Free energy of the Ising model with couplings of both signs on the trillium lattice with two types of bond

The infinite trillium lattice has sites A, B, C and D in each cell (x,y,z). With a bare letter meaning cell 0, the bonds of type 1 are the translates of A–C, A–C(0,0,−1), A–D(0,1,−1), A–D(1,1,−1), B–C, B–C(−1,0,0), B–D and B–D(0,0,−1); those of type 2 are the translates of A–B, A–B(0,1,0), C–D(1,0,0) and C–D(1,1,0). Each site has a spin + or −, and δᵢⱼ is 1 for equal spins and 0 otherwise. The Boltzmann weight has a factor (11/10)^δᵢⱼ for each bond of type 1 and (2/5)^δᵢⱼ for each bond of type 2. Up to a shift of the energy's zero, that is H = −ΣJσᵢσⱼ with βJ₁ = 0.048 and βJ₂ = −0.458. Z sums these weights on a box of N sites with free boundaries. Bound p = lim (ln Z)/N, which is −βf per site.

Bounds are rounded outwards (lower ones down, upper ones up), and the gaps between them come from the printed numbers.

The best product state found is uniform. By Gibbs–Bogoliubov, p is at least any state's entropy plus its mean log weight, here ln 2 + ln(11/10) + (1/2) ln(2/5), so p ≥ 0.3303.

Order the sites by z, then y, then x, then letter, and write the weight as a product of one factor W per site, which depends on that site and on a few earlier ones, its shield. Summing over the last site turns its W into a number R(shield), and so on backwards, so each site multiplies Z by between min R and max R. Moving a positive factor from some sites in one W to their translates in another leaves p unchanged, and can make R more even. Each site is numbered 0, and its shield 1, 2, … is the first k of its list, but always includes those before the semicolon, with which it interacts.
A: D(1,1,−1), D(0,1,−1), C(0,0,−1); A(0,−1,0), C(−1,0,0), D(0,0,−1), C(0,−1,0), D(0,2,−1), D(1,2,−1), C(0,1,−1)
B: A, C(−1,0,0), A(0,−1,0), D(0,0,−1); C(−1,−1,0), C(0,−1,0), A(1,−1,0), D(1,0,−1), D(−1,0,0), D(1,1,−1)
C: B, A; C(0,−1,0), A(1,−1,0), D(1,0,−1), D(1,1,−1), C(−1,0,0), C(1,−1,0), D(2,1,−1), C(1,0,−1)
D: B, C(−1,0,0), C(−1,−1,0); C(0,−1,0), D(−1,0,0), C, D(0,−1,0), D(−1,−1,0), D(1,−1,0), C(0,−2,0)
Shield states are listed up to reversing all spins.

With nothing moved, only the sites that interact with site 0 matter.
A: W = (11/10)^(δ₀₁ + δ₀₂ + δ₀₃), so R(+++) = 1.331 + 1 = 2.331, R(++−) = R(+−+) = R(+−−) = 1.210 + 1.100 = 2.310.
B: W = (11/10)^(δ₀₂ + δ₀₄) · (2/5)^(δ₀₁ + δ₀₃), so R(++++) = 121/625 + 1 = 746/625, R(+++−) = R(+−++) = 22/125 + 11/10 = 319/250, R(++−+) = R(+−−−) = 121/250 + 2/5 = 221/250, R(++−−) = R(+−−+) = 2×11/25 = 22/25, R(+−+−) = 4/25 + 121/100 = 137/100.
C: W = (11/10)^(δ₀₁ + δ₀₂), so R(++) = 121/100 + 1 = 221/100, R(+−) = 2×11/10 = 11/5.
D: W = (11/10)^δ₀₁ · (2/5)^(δ₀₂ + δ₀₃), so R(+++) = 22/125 + 1 = 147/125, R(++−) = R(+−+) = 11/25 + 2/5 = 21/25, R(+−−) = 11/10 + 4/25 = 63/50.
Hence, rounding outwards, 2.310 × 22/25 × 11/5 × 21/25 ≤ e^(4p) ≤ 2.331 × 137/100 × 221/100 × 63/50, and 0.330 ≤ p ≤ 0.547.

At k = 3, move factors from 1,2 of D to 0,2 of B and 2,3 of D to 0,3 of C.
A: W = (11/10)^(δ₀₁ + δ₀₂ + δ₀₃), so R(+++) = 1.331 + 1 = 2.331, R(++−) = R(+−+) = R(+−−) = 1.210 + 1.100 = 2.310.
B: W = (11/10)^(δ₀₂ + δ₀₄) · (2/5)^(δ₀₁ + δ₀₃) · (17/18)^δ₀₂, so R(++++) = 0.183 + 1 = 1.183, R(+++−) = 0.166 + 1.100 = 1.266, R(++−+) = R(+−−−) = 0.4571 + 0.4000 = 0.8571, R(++−−) = R(+−−+) = 0.4156 + 0.4400 = 0.8556, R(+−++) = 0.176 + 1.039 = 1.215, R(+−+−) = 0.160 + 1.143 = 1.303.
C: W = (11/10)^(δ₀₁ + δ₀₂) · (3/2)^δ₀₃, so R(+++) = 363/200 + 1 = 563/200, R(++−) = 121/100 + 3/2 = 271/100, R(+−+) = R(+−−) = 33/20 + 11/10 = 11/4.
D: W = (11/10)^δ₀₁ · (2/5)^(δ₀₂ + δ₀₃) · (18/17)^δ₁₂ · (2/3)^δ₂₃, so R(+++) = 0.1242 + 0.7059 = 0.8301, R(++−) = 0.4659 + 0.4235 = 0.8894, R(+−+) = R(+−−) = 0.4400 + 0.4000 = 0.8400.
Hence, rounding outwards, 2.310 × 0.8555 × 271/100 × 0.8301 ≤ e^(4p) ≤ 2.331 × 1.303 × 563/200 × 0.8895, and 0.372 ≤ p ≤ 0.508.

At k = 4, move factors from 1,3 of B to 0,4 of A; 3,4 of B to 0,2 of A; 1,2 of D to 0,2 of B and 2,3 of D to 0,3 of C.
A: W = (11/10)^(δ₀₁ + δ₀₂ + δ₀₃) · (13/9)^δ₀₄ · (17/18)^δ₀₂, so R(++++) = 1.816 + 1 = 2.816, R(+++−) = 1.2571 + 1.4444 ≈ 2.702, R(++−+) = R(+−−−) = 1.651 + 1.100 = 2.751, R(++−−) = R(+−−+) = 1.143 + 1.589 = 2.732, R(+−++) = 1.748 + 1.039 = 2.787, R(+−+−) = 1.210 + 1.501 = 2.711.
B: W = (11/10)^(δ₀₂ + δ₀₄) · (2/5)^(δ₀₁ + δ₀₃) · (9/13)^δ₁₃ · (18/17)^δ₃₄ · (26/27)^δ₀₂, so R(++++) = 0.8697, R(+++−) = 0.8789, R(++−+) = 0.8661, R(++−−) = 0.9145, R(+−++) = 0.9055, R(+−+−) = 0.11077 + 0.80667 ≈ 0.9174, R(+−−+) = 0.4400 + 0.4237 = 0.8637, R(+−−−) = 0.9170.
C: W = (11/10)^(δ₀₁ + δ₀₂) · (13/9)^δ₀₃, so R(++++) = R(+++−) = 1573/900 + 1 = 2473/900, R(++−+) = R(++−−) = 121/100 + 13/9 = 2389/900, and otherwise R = 121/45.
D: W = (11/10)^δ₀₁ · (2/5)^(δ₀₂ + δ₀₃) · (27/26)^δ₁₂ · (9/13)^δ₂₃, so R(++++) = R(+++−) = 0.12653 + 0.71893 ≈ 0.8455, R(+−++) = R(+−+−) = 0.4400 + 0.4000 = 0.8400, and otherwise R = 0.8723.
Hence, rounding outwards, 2.701 × 0.8637 × 2389/900 × 0.8400 ≤ e^(4p) ≤ 2.816 × 0.9175 × 2473/900 × 0.8724, and 0.412 ≤ p ≤ 0.456.

Next, arbitrary moved factors are optimized for each side separately, the lower one by a local search. The upper bound is then the Markov entropy decomposition, which replaces the entropy per site by that of a site given its shield. Gaps are relative to Δ = p − 0.3303, the gain over uniformly random states, which is 0.103 at the midpoint of the best bounds.
k | shield states | p ≥ | p ≤ | gap/Δ | time
2 | 18 | 0.331 | 0.520 | 183% | 0.09 s
3 | 20 | 0.376 | 0.482 | 103% | 0.09 s
4 | 32 | 0.421 | 0.445 | 23% | 0.1 s
5 | 64 | 0.425 | 0.441 | 16% | 0.1 s
6 | 128 | 0.4281 | 0.4377 | 9.3% | 0.2 s
7 | 256 | 0.4292 | 0.4368 | 7.4% | 0.2 s
8 | 512 | 0.4301 | 0.4360 | 5.7% | 0.3 s
9 | 1,024 | 0.4301 | 0.4359 | 5.6% | 0.6 s
10 | 2,048 | 0.4311 | 0.4349 | 3.7% | 1 s

The Bethe approximation, 0.4341, is not excluded by the bounds. At k = 8, the upper bound is 0.547 with nothing moved, no better with one-site factors and 0.4360 with pairs, as with all factors.

The local distribution that attains the k = 10 upper bound has, uncertified, ⟨δᵢⱼ⟩ = 0.524 on type 1 and ⟨δᵢⱼ⟩ = 0.284 on type 2, against 0.500 and 0.500 in the product state. With the weight (2/5)^(δᵢⱼ) changed to w^(δᵢⱼ), w = 1/3 gives p ≤ 0.3864 and w = 12/25 gives p ≤ 0.4902. As p is convex in ln w, with slope ⟨δᵢⱼ⟩ on type 2, chords to p ≥ 0.4311 prove 0.245 ≤ ⟨δᵢⱼ⟩ ≤ 0.325, averaged over bonds of type 2.